Temple–Kato bounds from the top down for a hindered plane rotor

(a) A plane rotor has H = −d²/dθ² + V with V = −(1/5) cos θ − (1/5) cos 2θ + (1/20) cos 3θ, on 2π-periodic functions and in units of its rotational constant. E₀ < E₁ < … are its levels among states even in θ. Starting from a crude lower bound on E₂, enclose E₁ and then E₀.
(b) As in (a), with V = −(1/5) cos θ − (1/2) cos 2θ + (1/20) cos 3θ.
(c) As in (a), with V = −(1/5) cos θ − cos 2θ + (1/20) cos 3θ.

Bounds are rounded outwards (lower ones down, upper ones up), and energy variances are rounded up. Gaps and percentages come from the rounded numbers as printed.

(a) With c = cos θ ∈ [−1, 1], V = c³/5 − 2c²/5 − 7c/20 + 1/5.

Without V, level n is n². Since
  V + 3/8 = c³/5 − 2c²/5 − 7c/20 + 23/40 = (1 − c)[(c + 1)(2/5 − c/5) + 3/20] + 1/40 ≥ 0
min–max gives E₂ ≥ 4 − 3/8 = 29/8.

Write η for a state's mean energy and σ² for its variance. For χ = c − 1/6, (H − 1)χ = c⁴/5 − 13c³/30 − 17c²/60 + 31c/120 + 2/15. Averaging over the normalized measure, ⟨cⁿ⁺²⟩/⟨cⁿ⟩ = (n + 1)/(n + 2) and odd moments vanish, so ⟨c²⟩ = 1/2, ⟨c⁴⟩ = 3/8, ⟨c⁶⟩ = 5/16 and ⟨c⁸⟩ = 35/128. Then
  ‖χ‖² = ⟨c² − c/3 + 1/36⟩ = 1/2 + 1/36 = 19/36
  (χ, (H − 1)χ) = ⟨c⁵/5 − 7c⁴/15 − 19c³/90 + 11c²/36 + 13c/144 − 1/45⟩ = −7/40 + 11/72 − 1/45 = −2/45
  ‖(H − 1)χ‖² = ⟨c⁸/25 − 13c⁷/75 + 67c⁶/900 + 157c⁵/450 − 13c⁴/144 − 943c³/3600 − 127c²/14400 + 31c/450 + 4/225⟩ = 7/640 + 67/2880 − 13/384 − 127/28800 + 4/225 = 79/5760
so η₁ = 1 + (−2/45)/(19/36) = 87/95 and σ₁² = (79/5760)/(19/36) − (8/95)² < 0.0189. As (H − E₁)(H − 29/8) ≥ 0, E₁ ≥ 87/95 − 0.0189/(29/8 − 87/95) > 0.90881.

Now E₁ ≥ 7/8 serves in Temple's inequality for the lowest level. For ψ = 1 + c/4 + c²/8, Hψ = c⁵/40 + 9c³/160 + 3c²/80 − c/20 − 1/20. With ⟨c¹⁰⟩ = 63/256 as well,
  ‖ψ‖² = ⟨c⁴/64 + c³/16 + 5c²/16 + c/2 + 1⟩ = 3/512 + 5/32 + 1 = 595/512
  (ψ, Hψ) = ⟨c⁷/320 + c⁶/160 + 41c⁵/1280 + 3c⁴/160 + 19c³/320 + 3c²/160 − c/16 − 1/20⟩ = 1/512 + 9/1280 + 3/320 − 1/20 = −81/2560
  ‖Hψ‖² = ⟨c¹⁰/1600 + 9c⁸/3200 + 3c⁷/1600 + 17c⁶/25600 + 11c⁵/6400 − 27c⁴/6400 − 3c³/320 − c²/800 + c/200 + 1/400⟩ = 63/409600 + 63/81920 + 17/81920 − 81/51200 − 1/1600 + 1/400 = 583/409600
so η = (−81/2560)/(595/512) = −81/2975 and σ² = (583/409600)/(595/512) − (81/2975)² < 0.000484. Thus E₀ ≥ −81/2975 − 0.000484/(7/8 + 81/2975) > −0.02777.

Since E₀ ≤ −81/2975, also (H + 81/2975)(H − E₁) ≥ 0, and χ gives Kato's E₁ ≤ 87/95 + 0.0189/(87/95 + 81/2975) < 0.93584.

So −0.02777 ≤ E₀ ≤ −0.02722, a gap of 0.17% of the zero-point energy (0.323). Numerically (uncertified) E₀ ≈ −0.027404. On the same scale the lower bound misses it by 0.11%, and the upper by 0.057%. The interval 0.90881 ≤ E₁ ≤ 0.93584, around the numerical 0.919384, is 2.9% of the numerical spacing. Note that η₁ ≈ 0.915789 lies below E₁, so it is no upper bound.

(b) With c = cos θ ∈ [−1, 1], V = c³/5 − c² − 7c/20 + 1/2.

Without V, level n is n². Since
  V + 2/3 = c³/5 − c² − 7c/20 + 7/6 = (1 − c)[(c + 1)(1 − c/5) + 3/20] + 1/60 ≥ 0
min–max gives E₂ ≥ 4 − 2/3 = 10/3.

For χ = c, (H − 1)χ = c⁴/5 − c³ − 7c²/20 + c/2. Averaging over the normalized measure, ⟨cⁿ⁺²⟩/⟨cⁿ⟩ = (n + 1)/(n + 2) and odd moments vanish, so ⟨c²⟩ = 1/2, ⟨c⁴⟩ = 3/8, ⟨c⁶⟩ = 5/16 and ⟨c⁸⟩ = 35/128. Then
  ‖χ‖² = ⟨c²⟩ = 1/2
  (χ, (H − 1)χ) = ⟨c⁵/5 − c⁴ − 7c³/20 + c²/2⟩ = −3/8 + 1/4 = −1/8
  ‖(H − 1)χ‖² = ⟨c⁸/25 − 2c⁷/5 + 43c⁶/50 + 9c⁵/10 − 351c⁴/400 − 7c³/20 + c²/4⟩ = 7/640 + 43/160 − 1053/3200 + 1/8 = 121/1600
so η₁ = 1 + (−1/8)/(1/2) = 3/4 and σ₁² = (121/1600)/(1/2) − (1/4)² = 71/800. As (H − E₁)(H − 10/3) ≥ 0, E₁ ≥ 3/4 − (71/800)/(10/3 − 3/4) = 4437/6200 > 0.715.

Now E₁ ≥ 7/10 serves in Temple's inequality for the lowest level. For ψ = 1, (H − 1/2)ψ = c³/5 − c² − 7c/20. With the same moments,
  (ψ, (H − 1/2)ψ) = ⟨c³/5 − c² − 7c/20⟩ = −1/2
  ‖(H − 1/2)ψ‖² = ⟨c⁶/25 − 2c⁵/5 + 43c⁴/50 + 7c³/10 + 49c²/400⟩ = 1/80 + 129/400 + 49/800 = 317/800
so η = 1/2 − 1/2 = 0 and σ² = 317/800 − (1/2)² = 117/800. Thus E₀ ≥ −(117/800)/(7/10) = −117/560 > −0.209.

Since E₀ ≤ 0, also H(H − E₁) ≥ 0, and χ gives Kato's E₁ ≤ 3/4 + (71/800)/(3/4) = 521/600 < 0.869.

So −0.209 ≤ E₀ ≤ 0.000, a gap of 35% of the zero-point energy (0.592). Numerically (uncertified) E₀ ≈ −0.0580. On the same scale the lower bound misses it by 26%, and the upper by 9.8%. The interval 0.715 ≤ E₁ ≤ 0.869, around the numerical 0.7680, is 19% of the numerical spacing. Note that η₁ ≈ 0.7500 lies below E₁, so it is no upper bound.

(c) With c = cos θ ∈ [−1, 1], V = c³/5 − 2c² − 7c/20 + 1.

Without V, level n is n². Since
  V + 7/6 = c³/5 − 2c² − 7c/20 + 13/6 = (1 − c)[(c + 1)(2 − c/5) + 3/20] + 1/60 ≥ 0
min–max gives E₂ ≥ 4 − 7/6 = 17/6.

For χ = c, Hχ = c⁴/5 − 2c³ − 7c²/20 + 2c. Averaging over the normalized measure, ⟨cⁿ⁺²⟩/⟨cⁿ⟩ = (n + 1)/(n + 2) and odd moments vanish, so ⟨c²⟩ = 1/2, ⟨c⁴⟩ = 3/8, ⟨c⁶⟩ = 5/16 and ⟨c⁸⟩ = 35/128. Then
  ‖χ‖² = ⟨c²⟩ = 1/2
  (χ, Hχ) = ⟨c⁵/5 − 2c⁴ − 7c³/20 + 2c²⟩ = −3/4 + 1 = 1/4
  ‖Hχ‖² = ⟨c⁸/25 − 4c⁷/5 + 193c⁶/50 + 11c⁵/5 − 3151c⁴/400 − 7c³/5 + 4c²⟩ = 7/640 + 193/160 − 9453/3200 + 2 = 421/1600
so η₁ = (1/4)/(1/2) = 1/2 and σ₁² = (421/1600)/(1/2) − (1/2)² = 221/800. As (H − E₁)(H − 17/6) ≥ 0, E₁ ≥ 1/2 − (221/800)/(17/6 − 1/2) = 2137/5600 > 0.3816.

Now E₁ ≥ 3/8 serves in Temple's inequality for the lowest level. For ψ = 1 + c/3 + 2c²/3, Hψ = 2c⁵/15 − 19c⁴/15 − 7c³/10 + 73c²/60 + 19c/60 − 1/3. With ⟨c¹⁰⟩ = 63/256 as well,
  ‖ψ‖² = ⟨4c⁴/9 + 4c³/9 + 13c²/9 + 2c/3 + 1⟩ = 1/6 + 13/18 + 1 = 17/9
  (ψ, Hψ) = ⟨4c⁷/45 − 4c⁶/5 − 34c⁵/45 − 31c⁴/45 − c³/12 + 11c²/10 + 37c/180 − 1/3⟩ = −1/4 − 31/120 + 11/20 − 1/3 = −7/24
  ‖Hψ‖² = ⟨4c¹⁰/225 − 76c⁹/225 + 319c⁸/225 + 472c⁷/225 − 2257c⁶/900 − 467c⁵/180 + 6773c⁴/3600 + 2227c³/1800 − 853c²/1200 − 19c/90 + 1/9⟩ = 7/1600 + 2233/5760 − 2257/2880 + 6773/9600 − 853/2400 + 1/9 = 167/2400
so η = (−7/24)/(17/9) = −21/136 and σ² = (167/2400)/(17/9) − (21/136)² < 0.013. Thus E₀ ≥ −21/136 − 0.013/(3/8 + 21/136) > −0.1790.

Since E₀ ≤ −21/136, also (H + 21/136)(H − E₁) ≥ 0, and χ gives Kato's E₁ ≤ 1/2 + (221/800)/(1/2 + 21/136) = 8207/8900 < 0.9222.

So −0.1790 ≤ E₀ ≤ −0.1544, a gap of 2.5% of the zero-point energy (0.992). Numerically (uncertified) E₀ ≈ −0.15800. On the same scale the lower bound misses it by 2.1%, and the upper by 0.36%. The interval 0.3816 ≤ E₁ ≤ 0.9222, around the numerical 0.50594, is 81% of the numerical spacing. Note that η₁ ≈ 0.50000 lies below E₁, so it is no upper bound.